An acceptor in a spherical valence band

The Luttinger parameters are γ₁ = 1 and γ₂ = γ₃ = 0.2. With spin-3/2 matrices J, in effective atomic units, H = 0.75p² − 0.2(p·J)² − 1/r. Enclose E, the second level with total angular momentum F = 3/2 and even parity, in the 3D continuum.

Bounds are rounded outwards (lower ones down, upper ones up), and each ε up to which W ≥ 0 is proved is rounded down. Gaps and percentages come from the printed numbers.

The bands' inverse masses are 0.6 and 1.4. The kinetic energy is ½p·Gp for a 12×12 matrix G, whose symmetric choice has eigenvalues 0.2 (×4), 1.2 (×6) and 2 (×2). The momenta commute, so 0.4iε_abc J_c can be added to G_ab for free, which makes them 0.6 (×10) and 3 (×2).

The kinetic energy is at least 0.3p², and the sector's second Coulomb level has n = 2, so E ≥ −1/(2·0.6·2²) ≥ −0.2084.

To prove E ≥ ε, show that H − ε has at most one negative eigenvalue. For a share t of the kinetic energy, write H − ε = [t(p² + λ²)/2 − 1/r] + W. The bracket is diagonal in the Sturmians, which are Coulomb functions with the common exponent λ and ⟨1/r⟩ = 1. Its entries are tλn − 1, with n = radial nodes + ℓ + 1, so only the first few are negative. W is a sum of squares ‖Xψ‖². Projecting each Xψ on a few Sturmians can only lower it, and leaves a finite matrix (Bazley–Fox).

Take t = 0.59, λ = 0.74 and ε = −0.1616, so that W = ½p·(G − 0.59)p + 0.000058. Drop the last term, which is positive. Let c₁ to c₁₀ be ψ's coefficients on (nℓ) = 1s, 2s, 3s, 3d, 4s, 4d, 5s, 5d, 6s, 6d. The bracket is nonnegative on all others, and on these it gives
  −0.5634c₁² − 0.1268c₂² + 0.3098c₃² + 0.3098c₄² + 0.7464c₅² + 0.7464c₆² + 1.183c₇² + 1.183c₈² + 1.6196c₉² + 1.6196c₁₀².
Projected on n ≤ 5, the term in p·(G − t)p adds
  0.14737(c₁ + (31√2/68)c₂ − (3√3/34)c₃ + 1.6502c₄ − (4/17)c₅ + 0.89828c₆ − (5√5/34)c₇ + 0.60019c₈ − (5√6/68)c₉ + 0.29403c₁₀)²
  + 0.20747(c₂ + (25√6/93)c₃ − 0.20315c₄ − (8√2/31)c₅ + 1.3933c₆ − (5√10/31)c₇ + 0.93093c₈ − (5√3/31)c₉ + 0.45606c₁₀)²
  + 0.24468(c₃ − (4√10/41)c₄ + (3√3/10)c₅ − 0.22671c₆ − (√15/5)c₇ + (4√210/41)c₈ − (3√2/10)c₉ + 0.69261c₁₀)²
  + 0.021744(c₄ + 0.38393c₆ − 0.064981c₈ − 0.031834c₁₀)²
  + 0.22755(c₅ − (8√5/41)c₆ − (√6/3)c₉ + 1.3329c₁₀)²
  + 0.024060(c₆ + 0.39912c₈ − 0.082915c₁₀)²
  + 0.021832(c₈ + (√6/4)c₁₀)²
  + 0.012724(c₁₀)².
The sum has the diagonal −0.416, 0.142, 0.648, 0.765, 1.08, 1.35, 1.40, 1.93, 1.84, 2.22. Eliminating c₁₀ down to c₁ gives the pivots 2.22, 1.78, 1.86, 1.31, 1.30, 0.953, 0.736, 0.479, 6.0e-4, −2.01. With only one negative pivot, E ≥ −0.1616.

Now every square is projected on n ≤ N + 1. The upper bound is Rayleigh–Ritz's on n ≤ N, with its own λ, and both are checked in interval arithmetic.
N | functions | λ | t | lower | upper | gap/binding | seconds, given λ
2 | 2 | 0.75 | 0.598 | −0.169 | −0.125 | 0.28 | 0.04
3 | 4 | 0.75 | 0.58 | −0.1662 | −0.137 | 0.19 | 0.05
5 | 8 | 0.75 | 0.56 | −0.1601 | −0.1543 | 0.037 | 0.05
7 | 12 | 0.75 | 0.56 | −0.1581 | −0.15613 | 0.013 | 0.04
10 | 18 | 0.75 | 0.55 | −0.15720 | −0.156491 | 0.0045 | 0.05
14 | 26 | 0.75 | 0.55 | −0.15682 | −0.156538 | 0.0018 | 0.06
20 | 38 | 0.75 | 0.55 | −0.156650 | −0.156547 | 6.6e-4 | 0.06
28 | 54 | 0.75 | 0.55 | −0.156589 | −0.1565501 | 2.5e-4 | 0.08
40 | 78 | 0.75 | 0.55 | −0.156565 | −0.1565506 | 9.2e-5 | 0.2
56 | 110 | 0.75 | 0.55 | −0.1565560 | −0.1565507 | 3.4e-5 | 0.2
80 | 158 | 0.75 | 0.55 | −0.1565526 | −0.1565507 | 1.2e-5 | 0.4
The binding energy obeys 0.1565507 ≤ −E ≤ 0.1565526, and relative gaps use its lower end. The earlier lower bounds fall short of the best upper one by 33% (heaviest mass) and 3.2% (the worked projection).

At N = 80 and λ = 0.75, a small t leaves more Sturmians with tλn < 1, and a large t makes W ≥ 0 fail sooner:
t | 1/(tλ) | W ≥ 0 is proved up to ε = | lower
0.06 | 22.2 | −0.0169 | −0.156622
0.1 | 13.3 | −0.0282 | −0.156584
0.3 | 4.44 | −0.0844 | −0.1565577
0.55 | 2.42 | −0.1547 | −0.1565526
0.57 | 2.34 | −0.16032 | −0.16032

The best Ritz function's moments (uncertified) are ⟨1/r⟩ ≈ 0.313, ⟨r⟩ ≈ 4.74 and ⟨p²⟩ ≈ 0.457. The weights of ℓ = 0 and 2 are 0.9350 and 0.0650.

Other levels, bounded the same way:
sector | level | lower | upper | level − E ≥ | ≤
F = 3/2, odd | 1 | −0.19693 | −0.19691 | −0.04038 | −0.04035
F = 5/2, odd | 1 | −0.14036 | −0.14034 | 0.01619 | 0.01622
F = 5/2, even | 1 | −0.08615 | −0.08614 | 0.07040 | 0.07042
F = 3/2, even | 1 | −0.58543 | −0.58540 | −0.42888 | −0.42884

Varying a factor on γ₂ and γ₃:
factor | binding at least | at most
0.3 | 0.12755 | 0.12756
0.6 | 0.13548 | 0.13550
0.9 | 0.14990 | 0.14991
1 | 0.15655 | 0.15656